Temple's bound with a proved gap for a 15-site piece of the square lattice in the Hubbard model

The sites, with one orbital each, lie on a square grid:

 1   2   3   4   5
 6   7   8   9  10
    11  12  13
        14
        15

The 20 nearest-neighbour bonds are 1–2–3–4–5, 6–7–8–9–10, 11–12–13, 14–15, 1–6, 2–7, 3–8, 4–9, 5–10, 7–11, 8–12, 9–13 and 12–14. The Hamiltonian is H = −t Σ hᵢⱼ + U Σ nᵢ↑nᵢ↓, where hᵢⱼ = Σσ (c†ᵢσ cⱼσ + h.c.) hops along a bond. Here t = 1 and U = 8, so energies are in units of t.

With four electrons and total spin 0, this finite lattice model has 4,200 multiplets, with energies E₀ ≤ E₁ ≤ …. We bound E₀ from both sides, using only products of the Hamiltonian with vectors.

Bounds are rounded outwards: lower ones (including Temple's ρ) down, and upper ones (the mean energies) up. Differences and percentages come from the printed numbers.

Temple's inequality says that a state with mean energy m and variance σ² gives E₀ ≥ m − σ²/(ρ − m), provided that m < ρ ≤ E₁. It follows from ⟨(H − E₀)(H − ρ)⟩ ≥ 0. A Ritz value for E₁ is an upper bound, so it can't serve as ρ. But the repulsion is positive, so no level Eⱼ falls as U grows, and at U = 0 all are known. The one-electron levels are ±3.0674, ±2.1358, ±1.8790, ±1 (twice), ±0.6622, ±0.2454 and 0. Listing their occupations from the lowest up, the free singlets begin:

level | occupations | energy
E₀ | 22 | −10.4064
E₁ | 211 | −10.1496
E₂ | 202 | −9.8928
E₃–E₄ | 2101, 21001 | −9.2706
E₅ | 121 | −9.2180
E₆–E₇ | 2011, 20101 | −9.0138

The free E₁ gives ρ = −10.150, but at U = 8 the best trial state has m = −9.257784, which is above it. So start from E₆ ≥ −9.014 and raise U in steps, with the start and the steps planned from the numerical low spectrum up to the final U. Eⱼ ≥ x means that at most j levels lie below x, so finding i of them in a window under x leaves at most j − i below the window, there and at all larger U. Residuals verify each value to 10⁻⁴ (0.06 s in all, without the planning).

U | known | eigenvalues found below that | conclusion
0.65 | E₆ ≥ −9.014 | −9.0183, −9.0573, −9.1180 | E₃ ≥ −9.119
3.4 | E₃ ≥ −9.119 | −9.1274 | E₂ ≥ −9.128
8 | E₂ ≥ −9.128 | −9.1885 | E₁ ≥ −9.189

So ρ = −9.189 is valid at U = 8, whereas such a chain from E₃ or E₅ is estimated to end near −9.28 or −9.27. The trial states are Lanczos vectors grown from the free ground singlet, which has Σ⟨nᵢ↑nᵢ↓⟩ = 2×0.0130 + 2×0.0316 + 0.0100 + 2×0.0179 + 2×0.0792 + 0.0381 + 2×0.0070 + 0.0116 + 0.0002 + 0.000002 ≈ 0.3573, and so m ≈ −10.4064 + 8×0.3573. The tridiagonal matrix begins with −7.55, 3.55, 10.44, 3.84, 4.42 on its diagonal and 4.24, 4.92, 9.16, 5.30 beside it. Lehmann's bound is Temple's for the vector of the same Krylov space that makes it highest. Widths are shares of the 1.71 that m gains in all.

Lanczos steps | m ≥ E₀ | σ² | ρ − m | Temple | width | Lehmann | width
0 | −7.548 | 18.0 | −1.641 | no bound | – | no bound | –
1 | −8.985 | 2.50 | −0.204 | no bound | – | no bound | –
2 | −9.123 | 0.639 | −0.066 | no bound | – | no bound | –
3 | −9.19906 | 0.247 | 0.01006 | −33.8 | 1439% | −31.3 | 1292%
4 | −9.2227 | 0.109 | 0.0337 | −12.5 | 192% | −11.43 | 129%
6 | −9.2438 | 0.0329 | 0.0548 | −9.85 | 35% | −9.56 | 18%
8 | −9.251 | 0.0194 | 0.062 | −9.57 | 19% | −9.37 | 7.0%
10 | −9.2552 | 0.00863 | 0.0662 | −9.39 | 7.9% | −9.300 | 2.6%
12 | −9.256 | 0.00326 | 0.067 | −9.305 | 2.9% | −9.275 | 1.1%
15 | −9.2575 | 0.000810 | 0.0685 | −9.270 | 0.73% | −9.2618 | 0.25%
20 | −9.25778 | 0.000023 | 0.06878 | −9.25812 | 0.020% | −9.25797 | 0.011%
25 | −9.257784 | 0.00000037 | 0.068784 | −9.257790 | 0.00035% | −9.257788 | 0.00023%

Taking E₀ ≈ −9.257784, after 10 steps the upper bound is off by 0.0026 and Temple's by 0.13. The inequality allows the admixed states to sit at ρ, 0.0688 above E₀, while their typical excitation energy σ²/(m − E₀) is 0.00863/0.0026 ≈ 3.3. Temple's last bound is −9.257790, and Lehmann's best gives −9.257788 ≤ E₀ ≤ −9.257784. This singlet is nondegenerate, with the next at least 0.068784 higher.